Ising model on the spinel cation lattice, with J₁, J₂, W₁, W₂ and h

The infinite spinel cation lattice has sites (1,1,−3), (3,−1,−1) of type A and (0,0,0), (2,2,0), (2,0,2), (0,2,2) of type B, repeated with periods (4,4,0), (4,0,4) and (0,4,4), with metric R² = x² + y² + z². Each site has a spin σ = ±1, and H = Σ J σᵢσⱼ + Σ W σᵢσⱼσₖ − Σ h σᵢ, counting each pair once, with couplings labelled by symmetry class. W₁ acts on every image of the equilateral triangle (0,0,0), (2,2,0), (2,0,2) (4/3 per site). W₂ acts on every image of the triangle (0,0,0), (−3,1,1), (0,2,2) (2 per site).

class | R² | example | pairs per site
1 | 8 | (0,0,0) to (2,2,0), B–B | 2
2 | 11 | (−3,1,1) to (0,0,0), A–B | 4

Bound the ground-state energy per site, E₀, for (J₁, J₂, W₁, W₂, h) = (4, −1, −2, 1, 7), (4, −2, −1, −2, 1) and (10, 7, 2, −2, 42).

With spatial averages M = ⟨σ⟩, C = ⟨σᵢσⱼ⟩ and T = ⟨σᵢσⱼσₖ⟩, the energy per site is E = 2J₁C₁ + 4J₂C₂ + (4/3)W₁T₁ + 2W₂T₂ − (1/3)hM_A − (2/3)hM_B. An inequality that holds in every state of a small cluster can be averaged over all the cluster's symmetry images. That makes it a linear constraint on these moments in any configuration, periodic or not. Below, a, b, c, … are the values on a cluster's sites, in order, and brackets give the classes of their pairs. Each step adds a constraint that the last optimum violates, and minimizes E again. The steps were picked from a wider search, with the final certificate known.

For (4, −1, −2, 1, 7), E = −(7/3)M_A − (14/3)M_B + 8C₁ − 4C₂ − (8/3)T₁ + 2T₂. Term by term, E ≥ −71/3 at the moments (M_A, M_B, C₁, C₂, T₁, T₂) = (1, 1, −1, 1, 1, −1).
On the pair a (0,0,0), b (2,2,0) [types BB; in class 1], L₁ = ⟨(1−a)(1−b)⟩ = 1 − 2M_B + C₁ ≥ 0. It was −2 at the last optimum; now linear programming gives E ≥ −19 at (1, 0, −1, 1, 1, −1).
On (0,0,0), (−3,1,1) [types BA; in class 2], L₂ = ⟨(1+a)(1−b)⟩ = 1 − M_A + M_B − C₂ ≥ 0. It was −1; now E ≥ −50/3 at (0, 0, −1, 1, 1, −1).
On the equilateral triangle a (0,0,0), b (2,2,0), c (2,0,2) [types BBB; all pairs in class 1], ⟨(a+b+c)²⟩ = 3 + 6C₁ ≥ 1, as the sum is odd, so L₃ = 1 + 3C₁ ≥ 0. It was −2; now E ≥ −41/3 at (1/3, 1/3, −1/3, 1, 1, −1).
On (0,0,0), (−3,1,1), (0,2,2) [types BAB; ac in class 1; ab, bc in 2], (a−b+c)² ≥ 1 gives L₄ = 1 + C₁ − 2C₂ ≥ 0. It was −4/3; now E ≥ −113/9 at (1, 1/3, −1/3, 1/3, 1, −1).
On (0,0,0), (2,2,0), (2,0,2) [types BBB; all pairs in class 1; abc in T₁], L₅ = ⟨(1−a)(1−b)(1−c)⟩ = 1 − 3M_B + 3C₁ − T₁ ≥ 0. It was −2; now E ≥ −71/9 at (1/3, −1/3, −1/3, 1/3, 1, −1).
On the tetrahedron a (3,−1,−1), b (0,0,0), c (2,2,0), d (2,0,2) [types ABBB; bc, bd, cd in 1; ab, ac, ad in 2], ⟨(b+c+d−a+1)²⟩ = 5 − 2M_A + 6M_B + 6C₁ − 6C₂ ≥ 1, so L₆ = 2 − M_A + 3M_B + 3C₁ − 3C₂ ≥ 0. It was −4/3; now E ≥ −47/6 at (1/2, 0, 0, 1/2, 1, −1).
On (0,0,0), (−3,1,1), (0,2,2) [types BAB; ac in class 1; abc in T₂], ⟨(1−a)(1−b)(1+c) + (1+a)(1−b)(1−c)⟩ = 2 − 2M_A − 2C₁ + 2T₂, so L₇ = 1 − M_A − C₁ + T₂ ≥ 0. It was −1/2; now E ≥ −7 at (1/11, −1/11, −1/11, 5/11, 1, −1).
On a (2,−2,−4), b (4,0,−4), c (1,1,−3), d (2,−4,−2), e (0,−2,−2), f (6,0,−2), g (4,2,−2), k (3,−1,−1), l (4,−4,0), m (6,−2,0), o (0,0,0), p (2,2,0), r (1,−3,1), s (5,1,1), t (4,−2,2), u (2,0,2) [types BBABBBBABBBBAABB], add these lines, whose means follow the arrows:
  −2(c + r + s) − 12k → −18M_A
  2(o + p + u) − (e + g + t) → 3M_B
  3(ad + bf + lm) + 2(ae + bg + de + fg + lt + mt + op + ou + pu) − 2(ab + dl + fm) → 21C₁
  −(ac + bc + ce + cg + dr + er + fs + gs + lr + ms + rt + st) − 2(ak + bk + co + cp + dk + ek + fk + gk + kl + km + ko + kp + kt + ku + or + ps + ru + su) → −48C₂
  −2opu − 3(ade + bfg + lmt) → −11T₁
  2(abk + dkl + eko + fkm + gkp + ktu) + ace + bcg + der + fgs + lrt + mst → 18T₂
Over 2¹⁶ states the least sum is −35, so L₈ = 35 − 18M_A + 3M_B + 21C₁ − 48C₂ − 11T₁ + 18T₂ ≥ 0. It was −216/11; now E ≥ −107/18 at (1/2, −1/3, −1/3, −1/6, 1, −5/6).
On the regular tetrahedron a (0,0,0), b (2,2,0), c (2,0,2), d (0,2,2) [types BBBB; all pairs in class 1], ⟨(a+b+c+d+1)²⟩ = 5 + 8M_B + 12C₁ ≥ 1, so L₉ = 1 + 2M_B + 3C₁ ≥ 0. It was −2/3; now E ≥ −71/12 at (3/4, 0, −1/3, 1/12, 0, −7/12).
The certificate is E + 71/12 = (1/6)L₃ + (95/48)L₅ + (1/3)L₆ + (7/8)L₇ + (1/16)L₈ + (1/24)L₉, in which no term is negative. From above, a search of periodic cells suggests σ = −1 only at (0,2,−6), (0,4,−4), (1,1,−3), (0,−2,−2), (2,4,−2), (2,−6,0), (0,0,0), (2,2,0), (−2,6,0), (4,−2,2), (−6,0,2), (6,4,2), (3,−5,3), (2,−2,4), (0,4,4), (−2,0,6), (0,0,8), (0,2,10), with periods (4,8,−4), (−4,8,4), (4,0,12) (48-site cell). Per cell 64 of 96 and 88 of 192 pairs are antiparallel, which matches the optimum, so E₀ = −71/12.
Relative to the ordering energy (a uniformly random configuration’s energy minus this one’s), 71/12, the gap went 300%, 221%, 182%, 131%, 112%, 33%, 32%, 18%, 0.47%, 0, and dropping one constraint reopens it to 1.1% (L₃), 59% (L₅), 0.94% (L₆), 7.0% (L₇), 18% (L₈) or 0.47% (L₉). As T₂ = −7/12 + (5/6)L₃ − (11/16)L₅ − L₆ − (1/8)L₇ + (1/16)L₈ + (3/8)L₉, any configuration within ε of E₀ has −7/12 − 3ε ≤ T₂ ≤ −7/12 + 9ε.

For (4, −2, −1, −2, 1), E = −(1/3)M_A − (2/3)M_B + 8C₁ − 8C₂ − (4/3)T₁ − 4T₂. With L₁ to L₉, E ≥ −148/15 at (−2/5, −1/5, −1/5, 2/5, 1, 1).
On (0,0,0), (−3,1,1), (0,2,2) [types BAB; ac in 1; ab, bc in 2; abc in T₂], L₁₀ = ⟨(1+a)(1−b)(1+c)⟩ = 1 − M_A + 2M_B + C₁ − 2C₂ − T₂ ≥ 0. It was −1; now E ≥ −9 at (−1, 0, −1/3, 1/3, 0, 1).
On a (2,−2,−4), b (4,0,−4), c (5,−3,−3), d (1,1,−3), e (2,−4,−2), f (0,−2,−2), g (6,0,−2), k (4,2,−2), l (3,−1,−1), m (4,−4,0), o (6,−2,0), p (0,0,0), r (2,2,0), s (1,−3,1), t (5,1,1), u (4,−2,2), v (2,0,2) [types BBAABBBBABBBBAABB], add:
  14l + c + d + s + t → 18M_A
  2(ae + af + bg + bk + ef + gk + mo + mu + ou + pr + pv + rv) − (ab + em + fp + go + kr + uv) → 18C₁
  −(ac + ad + bc + bd + ce + cg + cm + co + df + dk + dp + dr + es + fs + gt + kt + ms + ot + ps + rt + su + sv + tu + tv) − 3(al + bl + el + fl + gl + kl + lm + lo + lp + lr + lu + lv) → −60C₂
  3(aef + bgk + mou + prv) → 12T₁
  −(ace + adf + bcg + bdk + cmo + dpr + efs + gkt + msu + otu + psv + rtv) − 3(abl + elm + flp + glo + klr + luv) → −30T₂
Over 2¹⁷ states the least sum is −42, so L₁₁ = 7 + 3M_A + 3C₁ − 10C₂ + 2T₁ − 5T₂ ≥ 0. It was −16/3; now E ≥ −22/3 at (−4/5, −1/5, −1/5, 2/5, 1, 2/5).
On the regular tetrahedron a (0,0,0), b (2,2,0), c (2,0,2), d (0,2,2) [types BBBB], add:
  −(a + b + c + d) → −4M_B
  2(ab + ac + ad + bc + bd + cd) → 12C₁
  −3(abc + abd + acd + bcd) → −12T₁
Over 2⁴ states the least sum is −4, so L₁₂ = 1 − M_B + 3C₁ − 3T₁ ≥ 0. It was −12/5; now E ≥ −59/9 at (−1/3, 0, −1/3, 1/3, 0, 1/3).
The certificate is E + 59/9 = (1/18)L₃ + (5/4)L₅ + (41/24)L₁₀ + (11/24)L₁₁ + (1/3)L₁₂. Take σ = +1 only at (0,2,−6), (0,−2,−2), (3,−1,−1), (−6,2,0), (2,2,0), (5,1,1), (2,0,2), (0,4,4), with periods (4,0,4), (0,8,0), (−4,4,8) (18-site cell). Per cell 24 of 36 and 28 of 72 pairs are antiparallel, and the moments are (−1/3, 0, −1/3, 2/9, 0, 5/9), so E₀ = −59/9.
Relative to the ordering energy, 59/9, the gap went 51%, 37%, 12%, 0, and dropping one constraint reopens it to 17% (L₅), 37% (L₁₀), 37% (L₁₁) or 12% (L₁₂). Dropping just L₃ costs nothing. The simpler choice of σ = +1 everywhere has moments (1, 1, 1, 1, 1, 1), so the certificate's nonzero term is L₃ = 4, and it lies (1/18)·4 = 2/9 above the lower bound.

For (10, 7, 2, −2, 42), E = −14M_A − 28M_B + 20C₁ + 28C₂ + (8/3)T₁ − 4T₂. With L₁ to L₁₂, E ≥ −194/3 at (1, 1/3, −1/3, −1, −1, 1).
On the sites of L₂, L₁₃ = ⟨(1−a)(1−b)⟩ = 1 − M_A − M_B + C₂ ≥ 0. It was −4/3; now E ≥ −46 at (−1/3, 1/3, −1/3, −1, −1, 1).
On the sites of L₁₀, L₁₄ = ⟨(1−a)(1−b)(1−c)⟩ = 1 − M_A − 2M_B + C₁ + 2C₂ − T₂ ≥ 0. It was −8/3; now E ≥ −86/3 at (1/3, 1/3, −1/3, −1/3, −1, −1).
On the tetrahedron a (3,−1,−1), b (0,0,0), c (2,2,0), d (2,0,2) [types ABBB], add:
  −2a → −2M_A
  −(b + c + d) → −3M_B
  bc + bd + cd → 3C₁
  2(ab + ac + ad) → 6C₂
  bcd → T₁
Over 2⁴ states the least sum is −3, so L₁₅ = 3 − 2M_A − 3M_B + 3C₁ + 6C₂ + T₁ ≥ 0. It was −8/3; now E ≥ −22 at (1, 1/3, −1/3, 1/3, −1, −1/3).
On the sites of L₁₂, add:
  a + b + c + d → 4M_B
  2(ab + ac + ad + bc + bd + cd) → 12C₁
  3(abc + abd + acd + bcd) → 12T₁
Over 2⁴ states the least sum is −4, so L₁₆ = 1 + M_B + 3C₁ + 3T₁ ≥ 0. It was −8/3; now E ≥ −61/3 at (1/2, 1/2, 0, 0, −1/2, −1/2).
On (3,−1,−1), (0,0,0), (3,3,3) [types ABA; ab in 2; bc in a further class 5′, with R² = 27; ac in a further class 6, with R² = 32], (a+b−c)² ≥ 1 gives 1 + C₂ − C₅′ − C₆ ≥ 0. On a (3,−1,−1), b (0,0,0), c (2,2,0), d (2,0,2), e (0,2,2) [types ABBBB; bc, bd, be, cd, ce, de in 1; ab, ac, ad in 2; ae in 5′], ⟨(a+b+c+d+e−2)²⟩ = 9 − 4M_A − 16M_B + 12C₁ + 6C₂ + 2C₅′ ≥ 1, so 4 − 2M_A − 8M_B + 6C₁ + 3C₂ + C₅′ ≥ 0. On a (1,1,−3), b (3,−1,−1), c (−1,3,−1), d (0,0,0), e (2,2,0) [types AAABB; de in 1; ad, ae, bd, be, cd, ce in 2; ab, ac in a further class 3, with R² = 12; bc in 6], ⟨(a+b+c+d+e−2)²⟩ = 9 − 12M_A − 8M_B + 2C₁ + 12C₂ + 4C₃ + 2C₆ ≥ 1, so 4 − 6M_A − 4M_B + C₁ + 6C₂ + 2C₃ + C₆ ≥ 0. On the centred tetrahedron a (5,−3,−3), b (1,1,−3), c (3,−1,−1), d (1,−3,1), e (5,1,1) [types AAAAA; ac, bc, cd, ce in 3; ab, ad, ae, bd, be, de in 6], ⟨(a+b−c+d+e−2)²⟩ = 9 − 12M_A − 8C₃ + 12C₆ ≥ 1, so 2 − 3M_A − 2C₃ + 3C₆ ≥ 0. Adding these four with weights 4, 4, 1 and 1 cancels C₃, C₅′ and C₆ and leaves L₁₇ = 26 − 17M_A − 36M_B + 25C₁ + 22C₂ ≥ 0. It was −1/2; now E ≥ −1674/83 at (39/83, 43/83, 3/83, −1/83, −45/83, −41/83).
On a cluster of 18 sites, optimized weights (not listed), checked on all 2¹⁸ states, give L₁₈ = 25 − 16M_A − 25M_B + 7C₁ + 20C₂ + 5T₁ + 8T₂ ≥ 0. It was −176/83; now E ≥ −1978/99 at (7/11, 23/66, −10/99, −1/198, −23/66, −4/9).
The certificate is E + 1978/99 = (92/99)L₅ + (500/99)L₁₄ + (62/33)L₁₅ + (35/99)L₁₆ + (2/11)L₁₇ + (13/99)L₁₈. Take σ = −1 only at (1,1,−3), (6,0,−2), (0,6,−2), (2,−6,0), (−2,−2,0), (4,4,0), (−2,6,0), (4,−2,2), (2,0,2), (0,2,2), (−5,3,3), (−2,0,6), with periods (8,−4,4), (4,8,−4), (−4,4,8) (42-site cell). Per cell 48 of 84 and 84 of 168 pairs are antiparallel, and the moments are (5/7, 2/7, −1/7, 0, −2/7, −3/7), so −1978/99 ≤ E₀ ≤ −418/21. The gap, (13/99)·(4/7) = 52/693, comes from L₁₈ = 4/7. The search did not close it.
Relative to the ordering energy, 418/21, the gap went 225%, 131%, 44%, 11%, 2.2%, 1.3%, 0.38%, and dropping one constraint widens it to 1.2% (L₅), 32% (L₁₄), 31% (L₁₅), 3.6% (L₁₆), 0.48% (L₁₇) or 1.3% (L₁₈). The simpler choice of σ = −1 only where 5x − 3y + z ≡ 1, 4, 7 mod 24 (18-site cell) has moments (1/3, 1/2, 0, −1/18, −1/2, −4/9), so the certificate's nonzero term is L₁₇ = 10/9, and it lies (2/11)·(10/9) = 20/99 above the lower bound.

The searches whose results were kept took 4 s.